Ising network of six spins with a staggered mode

With Pauli matrices X, Y, Z, and no cut-off on the quanta, whose energy is the unit,
H = h + a†a + gV(a + a†), g = 0.2,
h = X₁ + X₂ + X₃ + X₄ + X₅ + X₆ + 0.5(Z₁Z₂ + Z₁Z₄ + Z₂Z₃ + Z₂Z₄ + Z₂Z₅ + Z₂Z₆ + Z₃Z₄ + Z₄Z₅ + Z₄Z₆),
V = Z₁ − Z₂ + Z₃ − Z₄ + Z₅ + Z₆.
Enclose the lowest energy E.

Bounds are rounded outwards (lower ones down, upper ones up). Gaps come from the printed numbers.

h has the lowest level −6.507. With |A|² = A†A, dropping |a + gV|² leaves h − 0.04V² ≥ −7.156, where
V² = 6 − 2(Z₁Z₂ − Z₁Z₃ + Z₁Z₄ − Z₁Z₅ − Z₁Z₆ + Z₂Z₃ − Z₂Z₄ + Z₂Z₅ + Z₂Z₆ + Z₃Z₄ − Z₃Z₅ − Z₃Z₆ + Z₄Z₅ + Z₄Z₆ − Z₅Z₆).
The bound ignores the commutators
C = [h, V] = −2i(Y₁ − Y₂ + Y₃ − Y₄ + Y₅ + Y₆),
D = [V, C] = −4(X₁ + X₂ + X₃ + X₄ + X₅ + X₆),
C†C = 24 − 8(Y₁Y₂ − Y₁Y₃ + Y₁Y₄ − Y₁Y₅ − Y₁Y₆ + Y₂Y₃ − Y₂Y₄ + Y₂Y₅ + Y₂Y₆ + Y₃Y₄ − Y₃Y₅ − Y₃Y₆ + Y₄Y₅ + Y₄Y₆ − Y₅Y₆).

Eigenstates have ⟨[H, Va]⟩ = ⟨(C − V)a − gV²⟩ = 0. Adding cg times this and its adjoint turns the square into |a + g(1 − c)V − gcC|², and leaves h − g²[(1 + c²)V² − c(1 − c)D + c²C†C]. Its lowest level, a lower bound on E for any c, is at least −7.101 at c = 0.1, −7.087 at 0.15, −7.084 at 0.2, −7.090 at 0.25 and −7.107 at 0.3 (near the best of eleven values tried, 20 ms in all). For c = 0.2 the operator is
h − 0.0416V² + 0.0064D − 0.0016C†C = −0.288 + 0.9744(X₁ + X₂ + X₃ + X₄ + X₅ + X₆) + 0.0128(Y₁Y₂ − Y₁Y₃ + Y₁Y₄ − Y₁Y₅ − Y₁Y₆ + Y₂Y₃ − Y₂Y₄ + Y₂Y₅ + Y₂Y₆ + Y₃Y₄ − Y₃Y₅ − Y₃Y₆ + Y₄Y₅ + Y₄Y₆ − Y₅Y₆) + 0.5832(Z₁Z₂ + Z₁Z₄ + Z₂Z₃ + Z₂Z₅ + Z₂Z₆ + Z₃Z₄ + Z₄Z₅ + Z₄Z₆) − 0.0832(Z₁Z₃ + Z₁Z₅ + Z₁Z₆ + Z₃Z₅ + Z₃Z₆ + Z₅Z₆) + 0.4168Z₂Z₄.

The adiabatic bound works with the coordinate q = (a + a†)/2 instead. The zero-point energy of an oscillator of frequency κ gives a†a ≥ (1 − κ²)q² − (1 − κ)/2, and what is left can be minimized at each q. The lowest level of h + 0.4qV is concave in q, so it lies above its chords, and its slope is at most 2.4 in size. At q = 0, ±0.2, …, ±1.4 it is at least −6.508, −6.603, −6.834, −7.132, −7.468, −7.827, −8.203, −8.592. With κ = 0.25 the worst piece is −6.032 − 1.795q + 0.9375q² − 0.375, at q ≈ 0.957, so E ≥ −7.267. A finer and wider grid gives −7.265 at κ = 0.25, and a coherent state at q = 0.9 gives E ≤ −6.834.

Ritz gives −6.781 with 1 quantum, −6.889 with 2, −6.9484 with 4 and −6.9536810 with 8. From below, E ≥ x if every 64×64 pivot Fₙ = h + n − x − (n + 1)g²VFₙ₊₁⁻¹V is positive, where a completed square shows Fₙ ≥ n/2 for large n. With that and Ritz at 19 quanta, E is in [−6.9536858, −6.9536857] (0.1 s). Relative to the shift from h's level (≈ 0.447) the gaps are 45% (square), 29% (commutator) and 70% (adiabatic).

uncertified means | h | V² | D | C†C
lowest level at c = 0 | −6.37 | 19.52 | 18.60 | 7.95
at c = 0.2 | −6.33 | 20.52 | 18.01 | 8.34
Ritz state, with ⟨a†a⟩ ≈ 0.56 | −6.18 | 20.80 | 17.30 | 15.04

As g varies, with the lower bounds on the left:
g | square | commutator (c) | adiabatic (κ) | E | coherent state
0.05 | −6.541 | −6.534 (0.25) | −6.548 (0.92) | [−6.526, −6.525] | −6.507
0.1 | −6.646 | −6.621 (0.25) | −6.674 (0.7) | [−6.587, −6.586] | −6.507
0.15 | −6.840 | −6.790 (0.2) | −6.900 (0.45) | [−6.711, −6.710] | −6.549
0.2 | −7.156 | −7.084 (0.2) | −7.265 (0.25) | [−6.954, −6.953] | −6.834
0.3 | −8.325 | −8.253 (0.1) | −8.572 (0.1) | [−8.126, −8.125] | −8.095
0.4 | −10.389 | −10.338 (0.05) | −10.727 (0.05) | [−10.255, −10.254] | −10.237